Casimir bounds for Fe₅Cu₄ as a polyhedron of 6 triangles and 4 quadrilaterals

Sites 1, 2, 7, 9 are Cu²⁺ (s = 1/2); sites 3, 4, 5, 6, 8 are Fe³⁺ (s = 5/2). H = Σ J Sᵢ·Sⱼ over 17 bonds (model values, cm⁻¹):
J = 60 on 1–3, 1–6, 2–3, 2–5, 5–9, 6–7, 7–8, 8–9
J = 10 on 3–4, 3–5, 4–5, 4–6, 4–8, 5–6, 6–8
J = −10 on 1–2, 7–9
Bound E₀, the lowest of its 124,416 energies, by splitting H into solvable pieces.

Bounds are rounded outwards (lower ones down, upper ones up). Gaps, the slack and its shares come from the printed numbers.

If H is a sum of pieces, E₀ is at least the sum of their lowest eigenvalues. S(A) sums the spins on the sites A, so S(A)² = Σ s(s+1) + 2Σ Sᵢ·Sⱼ. Two such spins of sizes a and b, coupled to c (written a ⊗ b → c), have S(A)·S(B) = [c(c+1) − a(a+1) − b(b+1)]/2. Images are under (1 9)(2 7)(3 8)(5 6).

Minimizing each bond, E₀ ≥ −2×10×(1/2)×(1/2) − 8×60×(1/2)×(5/2 + 1) − 7×10×(5/2)×(5/2 + 1) = −1457.5. That would need S₄·S(3,5,6,8) = −4×8.75 = −35, below its minimum −27.5.

A star is a site with some of its neighbours. A linear program shares the couplings among stars:
  5 S₅·S(2,3,4,6,9) ≥ −5×(5/2)×(17/2 + 1) = −118.75; likewise S₆·S(1,4,5,7,8)
  5 S₃·S(1,2,4,5) ≥ −5×(5/2)×(6 + 1) = −87.5; likewise S₈·S(4,6,7,9)
  5 S₄·S(3,5,6,8) ≥ −5×(5/2)×(10 + 1) = −137.5
  55 S₁·S(3,6) ≥ −55×(1/2)×(5 + 1) = −165; likewise S₉·S(5,8)
  55 S₂·S(3,5) ≥ −55×(1/2)×(5 + 1) = −165; likewise S₇·S(6,8)
  −10 S₁·S₂ ≥ −10×(1/2)×(1/2) = −2.5; likewise S₇·S₉
Pairs in several pieces get their full J: 55 + 5 = 60 on 1–3, 1–6, 2–3, 2–5; 2×5 = 10 on 3–4, 3–5, 4–5, 5–6 (and pairs equivalent by symmetry). So E₀ ≥ −2×118.75 − 2×87.5 − 137.5 − 2×165 − 2×165 − 2×2.5 = −1215. No weights do better: ⟨Sᵢ·Sⱼ⟩ = 0.25 on 1–2, 7–9; −1.25 on 1–3, 2–5, 6–7, 8–9; −1.75 on 1–6, 2–3, 5–9, 7–8; −7.5 on 3–4, 4–8, 5–6; −7 on 3–5, 6–8; −6.25 on 4–5, 4–6 obeys all such inequalities at this energy. But it makes S(3,4,5)² = 26.25 + 2×(−7.5 − 7 − 6.25) = −15.25, below its minimum 0.75.

Adding triangles:
  60 S₁·S(3,6) ≥ −60×(1/2)×(5 + 1) = −180; likewise S₉·S(5,8)
  60 S₂·S(3,5) ≥ −60×(1/2)×(5 + 1) = −180; likewise S₇·S(6,8)
  5 S(3,4,5)² ≥ 5×(1/2)×(3/2) = 3.75; likewise S(4,6,8)²
  −10 S₁·S₂ ≥ −10×(1/2)×(1/2) = −2.5; likewise S₇·S₉
  10 S₅·S₆ ≥ −10×(5/2)×(5/2 + 1) = −87.5
Subtract the squares' s(s+1) terms, 30×8.75 = 262.5. So E₀ ≥ −2×180 − 2×180 + 2×3.75 − 2×2.5 − 87.5 − 262.5 = −1067.5. Bicliques such as S(1,5)·S(2,3,6) gain nothing.

S(A)², S(B)² and S(A)·S(B) commute, so mixed pieces are solvable too, bonded or not:
  10 S₄·S(3,5,6,8) + 2 S(3,5,6,8)² is least at 5/2 ⊗ 6 → 7/2: 10×(−17.5) + 2×42 = −91
  −3.6 S(3,8)·S(5,6) + 0.6 S(3,8)² + 3 S(5,6)² is least at 5 ⊗ 3 → 8: −3.6×15 + 0.6×30 + 3×12 = 0
  60 S₁·S(3,6) + 1.1 S(3,6)² is least at 1/2 ⊗ 5 → 9/2: 60×(−3) + 1.1×30 = −147 [2 images]
  60 S₂·S(3,5) + 3.9 S(3,5)² is least at 1/2 ⊗ 3 → 5/2: 60×(−2) + 3.9×12 = −73.2 [2 images]
  −2.6 S₃·S(6,8) + 0.9 S(6,8)² is least at 5/2 ⊗ 3 → 11/2: −2.6×7.5 + 0.9×12 = −8.7 [2 images]
  −10 S₁·S₂ ≥ −10×(1/2)×(1/2) = −2.5; likewise S₇·S₉
Pairs in several pieces get their full J: 7.8 + 4 + 1.8 − 3.6 = 10 on 3–5; 4 + 2.2 − 2.6 − 3.6 = 0 on 3–6; 4 + 1.2 − 2×2.6 = 0 on 3–8; 6 + 4 = 10 on 5–6 (and pairs equivalent by symmetry). Subtract the squares' s(s+1) terms, 38.8×8.75 = 339.5. So E₀ ≥ −91 − 2×147 − 2×73.2 − 2×8.7 − 2×2.5 − 339.5 = −893.3.

Any state's mean energy bounds E₀ from above. A collinear state with 3, 5, 6, 8 down frustrates 3–5, 5–6, 6–8 and gives −8×75 − 4×62.5 − 2×2.5 + 3×62.5 = −667.5. In a coupled state Sᵢ acts as gᵢS(A) (projection theorem), with g = 1 at first. Joining A to B adds the energy K times the product S(A)·S(B), where K = Σ J gᵢgⱼ over the bonds between them:
  Align S(2,4,7) to 7/2: g = 1/7 for s = 1/2 and 5/7 for s = 5/2.
  Align S(3,6) to 5: g = 1/2.
  Align S(5,8) to 5: g = 1/2.
  S(5,8) with S₉, 5 ⊗ 1/2 → 9/2: product (24.75 − 30 − 0.75)/2 = −3, K = 2×60×(1/2) = 60, energy −180; g scales by (30 − 3)/24.75 = 12/11 and −1/11.
  S₁ with S(3,6), 1/2 ⊗ 5 → 9/2: product (24.75 − 0.75 − 30)/2 = −3, K = 2×60×(1/2) = 60, energy −180; g scales by (0.75 − 3)/24.75 = −1/11 and 12/11.
  S(1,3,6) with S(5,8,9), 9/2 ⊗ 9/2 → 6: product (42 − 24.75 − 24.75)/2 = −3.75, K = 3×10×(6/11)×(6/11) = 1080/121, energy −4050/121; g scales by 1/2 and 1/2.
  S(1,3,5,6,8,9) with S(2,4,7), 6 ⊗ 7/2 → 5/2: product (8.75 − 42 − 15.75)/2 = −24.5, K = −2×10×(−1/22)×(1/7) + 4×60×(1/7)×(3/11) + 4×10×(3/11)×(5/7) = 190/11, energy −4655/11.
So E₀ ≤ −2×180 − 4050/121 − 4655/11 < −816.65, with S = 5/2.

method | certified E₀ | relative gap to −859.97
17 bonds | ≥ −1457.50 | 69%
+ 101 stars | ≥ −1215.00 | 41%
+ 7 triangles | ≥ −1067.50 | 24%
+ 16 bicliques | ≥ −1067.50 | 24%
10 pieces as above | ≥ −893.30 | 3.9%
best mixed pieces found (0.5 s) | ≥ −886.05 | 3.0%
SDP, ⟨O†O⟩ ≥ 0 for O linear in the spins (20 moments, <0.1 s) | ≥ −1345.61 | 56%
SDP, O quadratic (296 moments, 0.1 s) | ≥ −867.71 | 0.90%
collinear | ≤ −667.50 | 22%
coupled | ≤ −816.65 | 5.0%
matrix-product state (80 multiplets kept, S = 5/2, 1 s) | ≤ −859.97 | 0

Uncertified ⟨Sᵢ·Sⱼ⟩, averaged over images, in the matrix-product state (coupled state in brackets): 0.12 (0.16) on 1–2, −1.46 (−1.50) on 1–3, −1.43 (−1.50) on 1–6, −1.14 (−0.95) on 2–3, −1.08 (−0.95) on 2–5, −6.08 (−4.77) on 3–4, −0.61 (−1.12) on 3–5, −3.37 (−4.77) on 4–5, −4.27 (−1.12) on 5–6. The last split's slack, −859.97 + 893.3 = 33.33, divides among its pieces by how far their means in that state (from unrounded correlations) exceed their minima:
piece | mean | minimum | share with images
60 S₁·S(3,6) + 1.1 S(3,6)² | −142.8 | −147 | 25%
−3.6 S(3,8)·S(5,6) + 0.6 S(3,8)² + 3 S(5,6)² | 7.4 | 0 | 22%
60 S₂·S(3,5) + 3.9 S(3,5)² | −69.8 | −73.2 | 20%
−2.6 S₃·S(6,8) + 0.9 S(6,8)² | −5.7 | −8.7 | 18%
−10 S₁·S₂ | −1.2 | −2.5 | 8%
10 S₄·S(3,5,6,8) + 2 S(3,5,6,8)² | −88.8 | −91 | 7%